How much do the electrons of Fm¹⁹⁺ repel?

The fermium ion Fm¹⁹⁺ has 81 electrons and a fixed nucleus, with H = Σᵢ(−½∇ᵢ² − 100/rᵢ) + W (continuum, nonrelativistic, atomic units), where W sums 1/rᵢⱼ over 3240 pairs. Bound ⟨W⟩ and ⟨Σ1/rᵢ⟩ in an exact ground state, of energy E.

Bounds are rounded outwards (lower ones down, upper ones up). The gap and percentages come from the printed numbers.

The Hartree–Fock determinant [Xe] 4f¹⁴ 5d¹⁰ 5f³ ⁴I° gives E ≤ −31170. So for any number t, a lower bound L on H + tW gives, in the ground state, t⟨W⟩ ≥ L − E ≥ L + 31170. Smearing the 81 electrons to Gaussians of width s lowers their repulsion, and their difference from a screening charge (charges q shaped like exp(−r²/a²)) has a positive Coulomb energy. Dropping that square gives Onsager's inequality W ≥ Σᵢu(rᵢ) − D, with u(r) = maxₛ[Σq erf(r/√(a² + s²))/r − 1/(√(2π)s)] and D = ΣΣqq′/√(π(a² + a′²)). That leaves independent electrons, whose lowest levels we add up. At t = 0, (q, a) = (3.3, 0.02), (12.7, 0.069), (32.8, 0.2), (31.9, 0.53) gives D ≤ 10712.80 (the unrounded sum of self-energies near 217, 933, 2146, 766 and cross terms near 658, 608, 224, 2222, 855, 2084). At a few radii, with one term for each Gaussian and the smeared electron's self-energy last, adding the terms as rounded:

r | best s | u(r) | screened charge 100 − ru
0.01 | 0.011 | 153 + 204 + 185 + 68 − 36 = 574 | 94.3
0.03 | 0.016 | 99 + 191 + 183 + 68 − 25 = 516 | 84.5
0.1 | 0.035 | 33.0 + 118.4 + 168.6 + 67.0 − 11.4 = 375.6 | 62.4
0.3 | 0.083 | 11.0 + 42.3 + 103.9 + 60.7 − 4.8 = 213.1 | 36.1
1 | 0.32 | 3.30 + 12.70 + 32.79 + 31.19 − 1.25 = 78.73 | 21.3

Lower bounds on the filled levels of −½∇² − 100/r + u are 1s² −4441.62, 2s² −803.16, 2p⁶ −781.96, 3s² −222.15, 3p⁶ −211.12, 3d¹⁰ −189.94, 4s² −71.15, 4p⁶ −65.78, 4d¹⁰ −55.55, 4f¹⁴ −41.21, 5s² −27.45, 5p⁶ −25.14, 5d¹⁰ −20.90, 5f³ −15.48, so E ≥ −20922.34 − 10712.80 ≥ −31636. That gap, 466 or 1.5% of the upper bound's size, gets divided by t, so t can't be small, while a large t distorts the atom.

The ground state's kinetic energy is |E| (virial theorem), so rescaling it gives the sharper 2|E| − t⟨W⟩ ≤ 2√(|E||L|). As |E| − √(|E||L|) grows with |E| here, 31170 may stand for |E|. The table shows both versions.

t | L | ⟨W⟩, plain | ⟨W⟩, rescaled
−1 | −44200 | ≤ 13030 | ≤ 11896
−0.95 | −43463 | ≤ 12940 | ≤ 11867
−0.7 | −39943 | ≤ 12533 | ≤ 11757
−0.5 | −37330 | ≤ 12320 | ≤ 11765
−0.3 | −34905 | ≤ 12450 | ≤ 12098
−0.2 | −33765 | ≤ 12975 | ≤ 12716
−0.1 | −32674 | ≤ 15040 | ≤ 14863
0.07 | −30940 | ≥ 3285 | ≥ 3291
0.15 | −30183 | ≥ 6580 | ≥ 6632
0.2 | −29728 | ≥ 7210 | ≥ 7295
0.3 | −28868 | ≥ 7673 | ≥ 7820
0.5 | −27391 | ≥ 7558 | ≥ 7802
0.7 | −26250 | ≥ 7028 | ≥ 7330

At t = −0.7, with u and D multiplied by 0.3, (q, a) = (2.6, 0.017), (11.1, 0.056), (32.7, 0.15), (34.4, 0.32) gives 0.3D ≤ 4301.49 (the unrounded sum of self-energies near 47.6, 263, 853, 443 and cross terms near 167, 191, 94.5, 767, 398, 1077) and, per electron, the lower bounds 1s² −4800.77, 2s² −1089.08, 2p⁶ −1081.54, 3s² −434.88, 3p⁶ −430.48, 3d¹⁰ −422.14, 4s² −224.81, 4p⁶ −222.25, 4d¹⁰ −217.43, 4f¹⁴ −210.82, 5s² −136.36, 5p⁶ −134.88, 5d¹⁰ −132.14, 5f³ −128.50, so H + tW ≥ −35640.78 − 4301.49 ≥ −39943. Hence ⟨W⟩ ≤ 2(31170 − √(31170 × 39943))/(−0.7) ≤ 11757.

At t = 0.3, with u and D multiplied by 1.3, (q, a) = (4, 0.022), (16.5, 0.085), (36, 0.28), (21.3, 0.91) gives 1.3D ≤ 11412.61 (the unrounded sum of self-energies near 377, 1661, 2400, 259 and cross terms near 1103, 752, 137, 2978, 564, 1181) and, per electron, the lower bounds 1s² −4335.80, 2s² −725.36, 2p⁶ −699.30, 3s² −169.54, 3p⁶ −156.67, 3d¹⁰ −132.01, 4s² −35.21, 4p⁶ −29.61, 4d¹⁰ −19.17, 4f¹⁴ −5.17, 5s² −4.52, 5p⁶ −2.71, 6s² −0.03, 6p⁶ −0.01, 7s² −0.01, 7p −0.01, 8s² −0.01, so H + tW ≥ −17454.95 − 11412.61 ≥ −28868. Hence ⟨W⟩ ≥ 2(31170 − √(31170 × 28868))/0.3 ≥ 7820.

So 7820 ≤ ⟨W⟩ ≤ 11757, around the determinant's 10411. The width is 38% of that value and 8.4 times the energy gap, and rescaling removed 15% of the plain interval. The virial theorem also gives 100⟨Σ1/rᵢ⟩ = ⟨W⟩ + 2|E|, so ⟨Σ1/rᵢ⟩ is between (7820 + 62340)/100 ≥ 701 and (11757 + 63272)/100 ≤ 751. The determinant has 2 × 99.4 + 2 × 23.7 + 6 × 23.7 + 2 × 9.4 + 6 × 9.4 + 10 × 9.3 + 2 × 4.3 + 6 × 4.3 + 10 × 4.1 + 14 × 3.9 + 2 × 2.1 + 6 × 2.0 + 10 × 1.9 + 3 × 1.6 ≈ 727, subshell by subshell. The ratio of repulsion to nuclear attraction, ⟨W⟩/(⟨W⟩ + 2|E|), lies between 0.109 and 0.159.